A Delsarte–Yudin test of an eigenspace embedding of the Johnson graph J(8, 4) as a ground state of exp(−2r)/r on S²⁷

N = 70 classical particles lie on the unit sphere in ℝ²⁸, and r is the chord between two. The energy E sums exp(−2r)/r over all 2415 pairs, and E₀ is its minimum. The candidate is the vertices of the Johnson graph J(8, 4), which is distance-regular with intersection array {16, 9, 4, 1; 1, 4, 9, 16}, projected on the eigenspace −2 of its adjacency matrix and normalized.

Bounds are rounded outwards (lower ones down, upper ones up). Unlike other decimals, differences from a bound (also as percentages) use its printed value.

A vertex has 16, 36, 16, 1 others at graph distances 1, 2, 3, 4. The eigenvalue equation for the inner products t_i at distance i reads 16t₁ = −2, 1 + 6t₁ + 9t₂ = −2t₁, 4t₁ + 8t₂ + 4t₃ = −2t₂, 9t₂ + 6t₃ + t₄ = −2t₃, so they are −1/8, 0, 1/8, −1. Their squares sum to 5/2 over all vertices, which confirms the dimension 70/(5/2) = 28.

Write exp(−2r)/r as f(t), with t = x·y = 1 − r²/2. The zonal polynomials of S²⁷ are P₁ = t, P₂ = (28t² − 1)/27, P₃ = (10t³ − t)/9, P₄ = (320t⁴ − 60t² + 1)/261, … Decimals are calculated from unrounded values, and then rounded.
t | partners n | f | P₂ | P₃ | P₄
−1 | 1 | 0.009157819 | 1 | −1 | 1
−1/8 | 16 | 0.03319138 | −1/48 | 3/256 | 1/1856
0 | 36 | 0.04179407 | −1/27 | 0 | 1/261
1/8 | 16 | 0.05363469 | −1/48 | −3/256 | 1/1856
So E/N = ½ Σ n f = 1.451481. The candidate's structure factors S_k = 1 + Σ n P_k are S₁ = 0, S₂ = 0, S₃ = 0, S₄ = 125/58, so it's a 3-design. Any configuration's S_k are sums of squares, and for h = Σ c_k P_k,
2E/N = 70c₀ − h(1) + Σ n (f − h) + Σ_(k≥1) c_k S_k.
A bound needs h ≤ f and c₁, c₂, … ≥ 0.

Interpolating f at its own −1, −1/8, −1/8, 0, 0, 1/8, 1/8 gives Newton coefficients 0.009157819, 0.02746693, 0.03604568, 0.04247165, 0.04498786, 0.05192247, 0.05849667, and h = 0.04587711 + 0.09298935 P₁ + 0.1215056 P₂ + 0.1314873 P₃ + 0.114728 P₄ + 0.08472752 P₅ + 0.03625127 P₆. It proves E₀/N ≥ 1.2919, and misses the candidate by (c₄S₄ + c₆S₆)/2 ≈ 0.160.

In an ideal 3-design, the 69 partners would have Σt = −1, Σt² = 3/2, Σt³ = −1. Gauss quadrature puts them at the roots of 82t² + 54t − 1, that is at −0.6766, 0.018, with weights 3.23, 65.77. Let h touch f nearby. The divided differences of f at −2/3, −2/3, 0, 0 are
order 0: 0.01421482, 0.01421482, 0.04179407, 0.04179407
order 1: 0.019836, 0.04136888, 0.08000278
order 2: 0.03229932, 0.05795086
order 3: 0.03847731
Newton's products expand as
t + 2/3 = 2/3 + P₁
(t + 2/3)² = 121/252 + (4/3) P₁ + (27/28) P₂
(t + 2/3)²t = 1/21 + (49/90) P₁ + (9/7) P₂ + (9/10) P₃
So h = 0.04477987 + 0.08385051 P₁ + 0.0806166 P₂ + 0.03462958 P₃. The slack f − h = (t + 2/3)²t² f⁽⁴⁾(ξ)/24 is nonnegative, like every derivative of f. Hence E₀/N ≥ (70c₀ − h(1))/2 ≈ (70 × 0.04477987 − 0.2438766)/2, and
1.44535 ≤ E₀/N ≤ 1.45149.

These bounds differ by 0.00614, which is 4.6% of the 0.133 saved over random positions. Of the slack, 18.3% comes from t = −1, 21.8% from t = −1/8 and 59.9% from t = 1/8. The candidate is not a ground state: numerical descent reaches a verified E/N ≤ 1.45134, which is below the candidate's E/N by 0.00014, or 2.3% of the gap. So 1.44535 ≤ E₀/N ≤ 1.45134.

Lower degrees give 1.402 (degree 1, contacts at −0.014) and 1.437 (degree 2, contacts at −1, 0.007).